A band-filling lower bound for the Hubbard model on the pyrochlore lattice at n = 3/4

Spin-½ electrons move on an infinite three-dimensional lattice with sites A, B, C and D in each cell. Each cell's bonds, with the far end's cell offset in brackets, are A–B, A–C, A–D, B–C, B–D, C–D, B–A(1,0,0), C–A(0,1,0), D–A(0,0,1), B–D(1,0,−1), B–C(1,−1,0), C–D(0,1,−1). Each site has six bonds.

  H = −Σ_bonds t T_ij + Σ_sites U d_i,

with T_ij = Σ_σ (c†_iσ c_jσ + h.c.), n_i = n_i↑ + n_i↓ and d_i = n_i↑ n_i↓. Here t = 1 and U = 6. There are n = 3/4 electrons per site, or 3 per cell, and e is the ground-state energy per site. How well does Pauli's principle for the Hubbard operators bound e?

Bounds are rounded outwards (lower ones down, upper ones up). Gaps and percentages come from the printed numbers.

All sites are equivalent, so a ground state averaged over lattice symmetries and spin rotations has ⟨n_iσ⟩ = 3/8. Split c_σ into ξ_σ = c_σ(1 − n_−σ) and η_σ = c_σ n_−σ. Their mean anticommutators are 5/8 and 3/8, with no cross term. On a site Σ_σ η†η = 2d and ξ†η = 0, so for any μ and λ, H − μN is a quadratic form in (ξ, η). Each level ε of the hopping matrix gives it the block [[ε − μ, ε − λ], [ε − λ, ε − μ + 3]]. Since 0 ≤ A†A ≤ {A, A†} for any sum A of these operators, the matching block of occupations lies between 0 and diag(5/8, 3/8). Its least energy f is the sum of the negative eigenvalues of that diagonal matrix times the form's block. They solve E² − τE + D = 0, with τ the product's trace and D its determinant. With both spins,
  e ≥ 0.75μ + 2 avg f(ε),
where avg is the mean over the levels.

At wave vector k the levels solve ε⁴ − (12 + 2 cos k₁ + 2 cos k₂ + 2 cos k₃ + 2 cos(k₁ − k₃) + 2 cos(k₁ − k₂) + 2 cos(k₂ − k₃))ε² + (16 + 8 cos k₁ + 8 cos k₂ + 8 cos k₃ + 8 cos(k₁ − k₃) + 8 cos(k₁ − k₂) + 8 cos(k₂ − k₃))ε − 8 cos k₁ − 8 cos k₂ − 8 cos k₃ − 8 cos(k₁ − k₃) − 8 cos(k₁ − k₂) − 8 cos(k₂ − k₃) = 0. Let w sum the products of t over the walks of j steps from A to each site. By j:
    1: 1 on B(−1,0,0), C(0,−1,0), D(0,0,−1), B, C, D. Σw² = 6.
    2: 6 on A; 2 on 6 sites; 1 on 18 sites. Σw² = 78.
    3: 13 on 6 sites; 12 on A; 4 on 18 sites; 2 on 6 sites; 1 on 42 sites. Σw² = 1512.
    4: 78 on A; 50 on 6 sites; 25 on 12 sites; 24 on 6 sites; 12 on 6 sites; 8 on 12 sites; 7 on 24 sites; 6 on 6 sites; 2 on 24 sites; 1 on 54 sites. Σw² = 35214.
    5: 300 on A; 252 on 6 sites; 126 on 12 sites; 120 on 6 sites; 80 on 6 sites; 56 on 12 sites; 48 on 24 sites; 41 on 6 sites; 20 on 6 sites; 18 on 12 sites; 16 on 6 sites; 10 on 24 sites; 9 on 24 sites; 8 on 6 sites; 4 on 18 sites; 2 on 66 sites; 1 on 42 sites. Σw² = 902496.
    6: 1512 on A; 1176 on 6 sites; 682 on 12 sites; 641 on 6 sites; 460 on 6 sites; 348 on 12 sites; 291 on 24 sites; 242 on 6 sites; 156 on 6 sites; 140 on 12 sites; 120 on 6 sites; 83 on 12 sites; 80 on 12 sites; 72 on 24 sites; 62 on 6 sites; 44 on 18 sites; 25 on 24 sites; 24 on 12 sites; 22 on 6 sites; 21 on 24 sites; 14 on 12 sites; 12 on 24 sites; 10 on 6 sites; 6 on 26 sites; 3 on 48 sites; 2 on 54 sites; 1 on 54 sites. Σw² = 24590208.
The moment M_j = avg ε^j is (−1)^j w at the start, and M_2j = Σw². These and longer walks give M_1 = 0, M_2 = 6, M_3 = −12, M_4 = 78, M_5 = −300, M_6 = 1512, M_7 = −7056 and M_8 = 35214.

A site's |t| add up to 6, so x = ε/6 lies in [−1, 1], and any polynomial p(x) ≤ f there gives a bound. It suffices that p ≤ 0, p ≤ τ and p² − τp + D ≥ 0, which exact root isolation confirms. The mean of x^j is M_j/6^j.
  μ = 0.1, λ = −1: τ = ε + 1.025, D = 0.1875ε − 387/1280, p = −3.359x² + 2.253x − 0.378, and 0.075 + 2(−0.378 − 3.359 × 1/6) gives e ≥ −1.8007.
  μ = 0.6, λ = −0.4: τ = ε + 0.525, D = 0.234375ε − 0.375, p = −0.101x⁴ − 2.186x³ − 4.245x² + 3.127x − 0.497, and 0.45 + 2(−0.497 − 4.245 × 1/6 − 2.186 × (−1/18) − 0.101 × 13/216) gives e ≥ −1.7283.
  μ = 0.5, λ = −0.6: τ = ε + 0.625, D = 0.1875ε − 483/1280, p = −3.821x⁶ − 1.77x⁵ + 4.861x⁴ + 0.93x³ − 4.766x² + 2.597x − 0.428, and 0.375 + 2(−0.428 − 4.766 × 1/6 + 0.93 × (−1/18) + 4.861 × 13/216 − 1.77 × (−25/648) − 3.821 × 7/216) gives e ≥ −1.6990.
For the last, with each entry rounded from its exact value:
ε | τ | D | roots | f | p
−6 | −5.375 | −1.502 | −5.641, 0.266 | −5.641 | −5.911
−4.5 | −3.875 | −1.221 | −4.168, 0.293 | −4.168 | −4.171
−3 | −2.375 | −0.940 | −2.720, 0.345 | −2.720 | −2.735
−1.5 | −0.875 | −0.659 | −1.359, 0.484 | −1.359 | −1.370
0 | 0.625 | −0.377 | −0.377, 1.002 | −0.377 | −0.428
1.5 | 2.125 | −0.096 | −0.044, 2.169 | −0.044 | −0.046
3 | 3.625 | 0.185 | 0.052, 3.573 | 0 | −0.016
4.5 | 5.125 | 0.466 | 0.093, 5.032 | 0 | −0.331
6 | 6.625 | 0.748 | 0.115, 6.510 | 0 | −2.397

Upper bounds come from trial states. Uncorrelated sites, filled at random so as to minimize just the on-site terms, have energy 0. A Hartree–Fock state (local spins up to 0.06, hardly any net spin) gives e ≤ −1.2810. Separate rods holding 17/24 of the bonds, in matrix-product states of bond dimension 50, give e ≤ −1.1627. A gap is the distance from a lower bound to −1.2810, relative to the energy 1.2810 gained over the uncorrelated sites.

Higher degrees use longer walks:
highest degree allowed | μ | λ | lower bound | gap | seconds
2 | 0.1 | −1 | −1.8007 | 41% | 0.2
4 | 0.6 | −0.4 | −1.7283 | 35% | 0.3
6 | 0.5 | −0.6 | −1.6990 | 33% | 0.3
8 | 0.48 | −0.62 | −1.6677 | 30% | 0.3
12 | 0.5 | −0.59 | −1.6662 | 30% | 0.5
16 | 0.49 | −0.6 | −1.6657 | 30% | 0.9
24 | 0.5 | −0.59 | −1.6651 | 30% | 2

Bounding the two parts of H separately gives −2.1364 for the free band (at degree 24) and 0 for the on-site term, a gap of 67%. The table's last row closes 55% of that. With λ = μ, so that no multiple of ξ†η = 0 is added to H − μ Σ c†c, degree 24 gives −1.9135 in place of −1.6651.

Anderson's bound instead spreads one cell of H − μN over equivalent terms of an operator h on the sites A001 B001 C001 D001 D010 A011, numbered from 1, and takes its lowest level over all particle numbers. Sites are named by position, so B100 is site B of cell (1,0,0). The best weights, at μ = 2.13, round to
  h = −3.66(T_12 + T_14 + T_24)/3 − 6.37(T_13 + T_23 + T_34)/3 − 2.17(T_35 + T_36)/2 + 0.2 T_56 + 12.33(d_1 + d_2 + d_4)/3 + 11.38 d_3 + 0.29(d_5 + d_6)/2 − 5.92(n_1 + n_2 + n_4)/3 − 2.97 n_3 + 0.37(n_5 + n_6)/2.
With 0, 1, 2, … electrons the lowest levels are about 0.00, −7.56, −13.70, −13.95, −14.064, −14.066, −14.022, −13.91, −13.24, −10.32, −7.10, −3.02, 6.96. The proved minimum gives e ≥ [−14.0656 + 2.13 × 3]/4 = −1.9189. A separate certificate, not shown, has less rounded coefficients, and its own minimum over all particle numbers gives −1.9182.
Below, U varies, and new upper bounds are from mean-field states.
U | separate parts | degree 24 | cluster | upper bound
1.5 | −2.1364 | −1.9632 | −2.2941 | −1.9134
3 | −2.1364 | −1.8387 | −2.1453 | −1.7024
6 | −2.1364 | −1.6651 | −1.9182 | −1.2810
12 | −2.1364 | −1.4643 | −1.6444 | −0.8726
24 | −2.1364 | −1.2858 | −1.3959 | −0.6626
The cluster never beats the degree-24 bound here.

Result: −1.6651 ≤ e ≤ −1.2810, a gap of 30%. The lower bound comes from band filling at degree 24, by a separate certificate that is not shown.